Charge transfer with four strictly correlated electrons on 7 sites of a square lattice

A finite lattice model has four electrons, at most one per site. The sites are A (0,0), B (1,0), C (2,0), D (0,1), E (1,1), F (2,1), G (3,1):

  A B C
  D E F G

The softened Coulomb pair energy 200/√(r² + 1) is rounded to w = 141, 115, 89, 82, 63, 60 at squared distances r² = 1, 2, 4, 5, 9, 10. For 0 ≤ x ≤ 0.7 the mean occupations are ρ = A 0.7, B 0.6, C 0.1 + x, D 0.9 − x, E 1 − x, F 0.4, G 0.3 + x. A plan is a mixture of configurations (lists of occupied sites) with these means, and V(x) is the least mean repulsion of any plan.

The pair energies are
    B   C   D   E   F   G
A 141  89 141 115  82  60
B     141 115 141 115  82
C          82 115 141 115
D             141  89  63
E                 141  89
F                     141

Lower bounds. For a potential u on the sites, let c be the least of repulsion minus summed u over the 35 configurations. Averaging over a plan gives V(x) ≥ c + Σ u_i ρ_i(x), a line of slope u_C + u_G − u_D − u_E. Each u below is optimal at the stated x, and a configuration that attains c is in brackets.
1. At x = 0, u = (163, 192, 81, 166, 218, 107, 0) has c = 794 − 739 = 55 (ABDE) and Σuρ = 647.6 − 303x, so V ≥ 702.6 − 303x.
2. At x = 0.7, u = (30, 130, 137, 0, 85, 130, 49) has c = 709 − 427 = 282 (ABCF) and Σuρ = 264.4 + 101x, so V ≥ 546.4 + 101x.
3. Lines 1 and 2 cross at x ≈ 0.39, where u = (64, 123, 78, 67, 126, 100, 0) has c = 628 − 313 = 315 (ABEG) and Σuρ = 352.7 − 115x, so V ≥ 667.7 − 115x.
4. Lines 1 and 3 cross at x ≈ 0.19, where u = (111, 140, 81, 114, 166, 107, 0) has c = 683 − 472 = 211 (ABDF) and Σuρ = 481.2 − 199x, so V ≥ 692.2 − 199x.
5. Lines 2 and 3 cross at x ≈ 0.56, where u = (64, 123, 78, 48, 92, 85, 0) has c = 628 − 279 = 349 (ABEG) and Σuρ = 295.6 − 62x, so V ≥ 644.6 − 62x.
6. Lines 3 and 4 cross at x ≈ 0.29, where u = (104, 133, 81, 107, 166, 107, 0) has c = 735 − 510 = 225 (ABEF) and Σuρ = 465.8 − 192x, so V ≥ 690.8 − 192x.
7. Lines 3 and 5 cross at x ≈ 0.44, where u = (64, 123, 78, 67, 111, 85, 0) has c = 628 − 298 = 330 (ABEG) and Σuρ = 331.7 − 100x, so V ≥ 661.7 − 100x.
8. Lines 2 and 5 cross at x ≈ 0.60, where u = (26, 126, 133, 0, 85, 130, 45) has c = 709 − 415 = 294 (ABCF) and Σuρ = 257.6 + 93x, so V ≥ 551.6 + 93x.

Upper bounds. At both ends, and wherever the highest line changes, a plan attains it:
x = 0: 0.3 ADEF + 0.3 BDEG + 0.2 ABDE + 0.1 ABEF + 0.1 ACDE costs 0.3·709 + 0.3·631 + 0.2·794 + 0.1·735 + 0.1·683 = 702.6.
Lines 1 and 4, x = 10.4/104 = 0.1: 0.3 BDEG + 0.2 ACDE + 0.2 ADEF + 0.1 ABDF + 0.1 ABEF + 0.1 ABEG costs 0.3·631 + 0.2·683 + 0.2·709 + 0.1·683 + 0.1·735 + 0.1·628 = 672.3.
Lines 4 and 6, x = 1.4/7 = 0.2: 0.3 BDEG + 0.2 ABEG + 0.2 ACDF + 0.1 ABEF + 0.1 ACDE + 0.1 ADEF costs 0.3·631 + 0.2·628 + 0.2·624 + 0.1·735 + 0.1·683 + 0.1·709 = 652.4.
Lines 6 and 3, x = 23.1/77 = 0.3: 0.3 ABEG + 0.3 ACDF + 0.3 BDEG + 0.1 ACEF costs 0.3·628 + 0.3·624 + 0.3·631 + 0.1·683 = 633.2.
Lines 3 and 7, x = 6/15 = 0.4: 0.3 ABEG + 0.2 ACDF + 0.2 ACEG + 0.1 BCDF + 0.1 BDEG + 0.1 BDFG costs 0.3·628 + 0.2·624 + 0.2·583 + 0.1·683 + 0.1·631 + 0.1·605 = 621.7.
Lines 7 and 5, x = 17.1/38 = 0.45: 0.3 ABEG + 0.25 ACEG + 0.15 ACDF + 0.15 BDFG + 0.1 BCDF + 0.05 BCDG costs 0.3·628 + 0.25·583 + 0.15·624 + 0.15·605 + 0.1·683 + 0.05·598 = 616.7.
Lines 5 and 8, x = 93/155 = 0.6: 0.4 ACEG + 0.3 ABFG + 0.2 BCDG + 0.1 BCDF costs 0.4·583 + 0.3·621 + 0.2·598 + 0.1·683 = 607.4.
Lines 8 and 2, x = 5.2/8 = 0.65: 0.3 ACEG + 0.25 ABFG + 0.25 BCDG + 0.1 ACFG + 0.05 ABCF + 0.05 BCEG costs 0.3·583 + 0.25·621 + 0.25·598 + 0.1·628 + 0.05·709 + 0.05·683 = 612.05.
x = 0.7: 0.2 ABFG + 0.2 ACEG + 0.2 ACFG + 0.2 BCDG + 0.1 ABCG + 0.1 BCEG costs 0.2·621 + 0.2·583 + 0.2·628 + 0.2·598 + 0.1·628 + 0.1·683 = 617.1.
Mixing neighbouring plans attains it in between, so V is exact throughout. Its greatest sag below its end-to-end chord is 32.76, and relative to that the largest gap was 115% with 2 lines, 27% with 3, 20% with 4, 2.0% with 5, 1.6% with 6 and 1.2% with 7.

At a kink two potentials are optimal, so their difference stops a combination of counts n from fluctuating:
x | slope | in every optimal plan
0.1 | −303 → −199 | n(CFG) = 1
0.2 | −199 → −192 | n(ABD) = 2
0.3 | −192 → −115 | 40n(G) + 37n(C) + 33n(F) + 30n(B) = 70, and also n(BC) = 1
0.4 | −115 → −100 | n(EF) = 1
0.45 | −100 → −62 | n(DE) = 1
0.6 | −62 → 93 | 10n(C) − 42n(B) − 52n(E) − 83n(A) − 93n(D) = −125, and also n(AD) = 1
0.65 | 93 → 101 | n(DEF) = 1
For any bias b between −62 and 93, V(x) − bx is least at x = 0.6.